Contact forces on a line: energy bounds for AAB, ABB and AABB with masses 6 : 1

Particles on a continuous line, at zero total momentum, have H = Σpᵢ²/2mᵢ − Σgᵢⱼ δ(xᵢ − xⱼ), with ħ = 1, masses m_A = 6 and m_B = 1, and couplings g_AA = 1, g_AB = 3 and g_BB = 0. Like particles are bosons. Bound the bottom E of the spectrum of AAB, ABB and AABB, and test its stability.

Bounds given as decimals are rounded outwards (lower ones down, upper ones up), and decimal values of ε down. Percentages come from the printed numbers.

Pairs. If the kinetic energy is shared out as Σaᵢⱼpᵢⱼ², with pᵢⱼ conjugate to xᵢ − xⱼ, each attractive pair contributes at least −g²/4a. With μ the reduced mass, the naive a = 1/[2μ(N − 1)], for N particles, drops the pairs' overall motion, and Hall and Post's a = (mᵢ + mⱼ)/(2μΣm) does not. Their optimized version also mixes spectators' momenta into each pᵢⱼ (particles are numbered alphabetically). Percentages are gaps to the best upper bound, relative to its size.
For AAB, the attractive pairs AA and AB get a = (1/12, 7/24) and E ≥ −3 + 2 × (−54/7) = −129/7 (44%), or a = (2/13, 49/156) and E ≥ −13/8 + 2 × (−351/49) ≥ −15.96 (25%). With p₁₂ = (p₁ − p₂)/2 and p₁₃ = (p₁ − p₃)/2 + (1/5)p₂, the shares can be a = (0.09919, 0.3748), rounded down, and E ≥ −14.53 (14%).
For ABB, the attractive pairs AB get a = 7/24 and E ≥ 2 × (−54/7) = −108/7 (100%), or a = 49/96 and E ≥ 2 × (−216/49) = −432/49 (14%). With p₁₂ = (p₁ − p₂)/2 + (161/376)p₃, the shares can be a = 0.5803, rounded down, and E ≥ −7.755 (0.28%).
For AABB, the attractive pairs AA and AB get a = (1/18, 7/36) and E ≥ −9/2 + 4 × (−81/7) = −711/14 (103%), or a = (1/7, 7/24) and E ≥ −7/4 + 4 × (−54/7) = −913/28 (30%). With p₁₂ = (p₁ − p₂)/2 and p₁₃ = (p₁ − p₃)/2 + (49/192)p₂ + (11/32)p₄, the shares can be a = (0.082514, 0.35108), rounded down, and E ≥ −28.67 (15%).

Orderings. Cut space into the orderings of the particles, and split each contact's g into shares y and y′ for the two orderings that meet there. In one ordering, give the particles numbers u that step up by y from left to right. Completing the squares |∂ᵢΨ + 2mᵢuᵢΨ|², with Σmu shifted to 0, absorbs those shares and leaves the energy ε = −2[Σmu² − (Σmu)²/Σm], so E ≥ min ε. One choice is y = g/2. Another is Barta's, 2mᵢuᵢ = −∂ᵢ ln ψ for ψ = exp(−Σκᵢⱼ|xᵢ − xⱼ|) with κ = μg, and then ε is ψ's local energy. Mirror images are counted together.
For AAB, κ = 3 (AA) and 18/7 (AB).
ordering | ε for y = g/2 | 2mu from ψ | its ε
AAB | −93/13 | −39/7, 3/7, 36/7 | −1551/98
ABA | −54 | −39/7, 0, 39/7 | −507/98
Halving is limited by ABA, where u = (0, 3/2, 3) and E ≥ −2[225/4 − (39/2)²/13] = −54 (322%). Barta's choice is limited by AAB, and gives E ≥ −1551/98 (24%).
For ABB, κ = 18/7 (AB) and 0 (BB).
ordering | ε for y = g/2 | 2mu from ψ | its ε
ABB | −27/4 | −36/7, 18/7, 18/7 | −432/49
BAB | −9 | −18/7, 0, 18/7 | −324/49
Halving is limited by BAB, where u = (0, 3/2, 3) and E ≥ −2[45/2 − 12²/8] = −9 (16%). Barta's choice is limited by ABB, and gives E ≥ −432/49 (14%).
For AABB, κ = 3 (AA), 18/7 (AB) and 0 (BB).
ordering | ε for y = g/2 | 2mu from ψ | its ε
AABB | −12 | −57/7, −15/7, 36/7, 36/7 | −453/14
ABAB | −495/7 | −57/7, 0, 3, 36/7 | −39/2
ABBA | −54 | −57/7, 0, 0, 57/7 | −1083/98
BAAB | −55/4 | −36/7, −3, 3, 36/7 | −2739/98
Halving is limited by ABAB, where u = (0, 3/2, 3, 9/2) and E ≥ −2[153/2 − 24²/14] = −495/7 (183%). Barta's choice is limited by AABB, and gives E ≥ −453/14 (29%).

Best shares. Maximizing min ε, with y + y′ ≥ g at each contact, is a convex problem, whose solution is rounded here. The last column compares its multipliers with the orderings' probabilities in the best one-term trial state, each rounded so that they add up to 1. For AAB:
ordering | y | ε | probability
AAB | 0.5, 2.26 | −13.14 | 0.793 / 0.731
ABA | 0.74, 0.74 | −13.15 | 0.207 / 0.269
So E ≥ −13.15, and with six decimals in y, E ≥ −13.14 (2.7%, 0.05 s).
For ABB:
ordering | y | ε | probability
ABB | 1.608, 0 | −7.757 | 0.536 / 0.510
BAB | 1.392, 1.392 | −7.751 | 0.464 / 0.490
So E ≥ −7.757, and with six decimals in y, E ≥ −7.755 (0.28%, <0.01 s).
For AABB:
ordering | y | ε | probability
AABB | 0.5, 2.39, 0 | −25.40 | 0.346 / 0.305
ABAB | 0.81, 0.61, 1.97 | −25.38 | 0.282 / 0.315
ABBA | 1.03, 0, 1.03 | −25.47 | 0.057 / 0.084
BAAB | 2.19, 0.5, 2.19 | −25.32 | 0.315 / 0.296
So E ≥ −25.47, and with six decimals in y, E ≥ −25.37 (1.5%, 0.02 s).

Upper bounds. The state exp(−Σ c × gap between neighbours) is continuous if each rate c depends only on the two groups that the gap separates, and an ordering then has weight Π1/c, as does its mirror image.
For AAB, ψ has c = 39/7 (A|AB) and 36/7 (B|AA), and the weighted mean of its ε gives E ≤ −12.46. Rates (6.4, 4.7) give −12.72, and a sum of six such terms gives −12.80 (0.1 s).
For ABB, ψ has c = 36/7 (A|BB) and 18/7 (B|AB), and the weighted mean of its ε gives E ≤ −54/7. Rates (5, 2.6) give −7.726, and a sum of six such terms gives −7.733 (0.2 s).
For AABB, ψ has c = 57/7 (A|ABB), 36/7 (B|AAB), 72/7 (AA|BB) and 57/7 (AB|AB), and the weighted mean of its ε gives E ≤ −24.39. Rates (9.2, 4.9, 9.6, 9.3) give −24.84, and a sum of six such terms gives −25.00 (2.0 s).

Result. The same method bounds the fragments, whose energies are the break-up thresholds. For AAB, −13.14 ≤ E ≤ −12.80. The thresholds obey E(AB) ≥ −27/7 and E(AA) ≥ −3/2, so AAB is stable by at least 8.9. For ABB, −7.755 ≤ E ≤ −7.733. The thresholds obey E(AB) ≥ −27/7 and E(BB) ≥ 0, so ABB is stable by at least 3.8. For AABB, −25.37 ≤ E ≤ −25.00. The thresholds obey E(AAB) ≥ −13.14, E(ABB) ≥ −7.76, E(AB) + E(AB) ≥ −7.72 and E(BB) + E(AA) ≥ −1.50, so AABB is stable by at least 11.